First stop band for sound in a laminate of three layers

Longitudinal waves cross an infinite laminate of period 1, obeying −(p u′)′ = λ w u with λ = (2πν)². Its layers have thicknesses d = 0.6, 0.2 and 0.2, moduli p = 5, 4 and 2, and densities w = 2, 5 and 5. Bound the frequencies ν₁ and ν₂ at the edges of the first gap.

Bounds are rounded outwards (lower ones down, upper ones up). Percentages come from the printed numbers, and those after “at least” are rounded down.

The edges are the two lowest antiperiodic eigenvalues λⱼ = 1/xⱼ, and by Hadamard's theorem the period's transfer matrix has (2 + tr T)/4 = Π(1 − λxⱼ). A layer with r = d/p, m = wd and φ² = λrm multiplies (u, pu′) by [[cos φ, r sin φ/φ], [−λm sin φ/φ, cos φ]]. The running product T is a power series with exact rational coefficients, shown here cut short and rounded:

through layer | r | m | T₁₁ | T₁₂ | T₂₁ | T₂₂
1 | 0.12 | 1.2 | 1 − 0.072λ + 0.000864λ² | 0.12 − 0.00288λ | −1.2λ + 0.0288λ² | 1 − 0.072λ + 0.000864λ²
2 | 0.05 | 1 | 1 − 0.157λ + 0.0047082λ² | 0.17 − 0.0098967λ | −2.2λ + 0.13913λ² | 1 − 0.217λ + 0.0066482λ²
3 | 0.1 | 1 | 1 − 0.427λ + 0.030555λ² | 0.27 − 0.041763λ | −3.2λ + 0.4228λ² | 1 − 0.437λ + 0.030645λ²

The full, unrounded product has
(2 + tr T)/4 ≈ 1 − 0.216 λ + 0.01529992 λ² − 0.0004316634 λ³ + 6.517063×10⁻⁶ λ⁴ − 6.120359×10⁻⁸ λ⁵ + …

The xⱼ are the Green's operator's eigenvalues, all positive, and Newton's identities give its traces sₙ = Σ xⱼⁿ:
s₁ = Σr Σm/4 = 0.27×3.2/4 = 0.216
s₂ ≈ 0.216 s₁ − 0.01529992 × 2 ≈ 0.01605616
s₃ ≈ 0.216 s₂ − 0.01529992 s₁ + 0.0004316634 × 3 ≈ 0.001458338
s₄ ≈ 0.216 s₃ − 0.01529992 s₂ + 0.0004316634 s₁ − 6.517063×10⁻⁶ × 4 ≈ 0.0001365141
s₅ ≈ 0.216 s₄ − 0.01529992 s₃ + 0.0004316634 s₂ − 6.517063×10⁻⁶ s₁ + 6.120359×10⁻⁸ × 5 ≈ 1.300378×10⁻⁵

Since x₁ ≤ s₁, ν₁ ≥ 0.342 (Lyapunov, Krein). The ratio sₙ/sₙ₋₁ bounds x₁ from below, being a weighted mean of the xⱼ. Likewise the roots of (s₃ − xs₂)(s₅ − xs₄) = (s₄ − xs₃)² are Ritz values, and bound x₁ and x₂ from below. From these s₂ to s₅, x² − 0.149013x + 0.00503215 ≈ 0, so x₁ ≥ 0.097289 and x₂ ≥ 0.0517. Each leaves less of s₅ for the other: x₁⁵ + x₂⁵ ≤ s₅, with x₂ ≤ x₁, gives x₁ ≤ 0.104788 and x₂ ≤ 0.0845. The exact traces confirm all four. Without rounding, in terms of ν = 1/(2π√x), and ending at other traces, against a true gap of about 0.082587 (uncertified, from the roots of 2 + tr T):

last trace | ν₁ | ν₂ | share of the gap proved
1 | ≥ 0.342 | ≥ 0.484 | none
2 | [0.447, 0.584] | ≥ 0.531 | none
3 | [0.472, 0.529] | ≥ 0.532 | 3.63%
4 | [0.484, 0.520] | [0.538, 1.447] | 21.8%
5 | [0.491, 0.511] | [0.547, 0.700] | 43.6%
6 | [0.4984, 0.5020] | [0.570, 0.596] | 82.3%
7 | [0.49979, 0.50018] | [0.5805, 0.5842] | 97.3%
8 | [0.499944, 0.499980] | [0.58227, 0.58276] | 99.6%
9 | [0.4999583, 0.4999617] | [0.582512, 0.582574] | 99.96%

Nine traces take 15 ms and forbid 0.4999617 < ν < 0.582512, a band 15% as wide as its central frequency. By their upper bounds, the two edges supply at least 46% and 34% of s₁, and 71% and 28% of s₃. The travel time is Σ√(rm) ≈ 0.379 + 0.224 + 0.316, so Bragg's condition gives ν ≈ 0.544, inside the gap.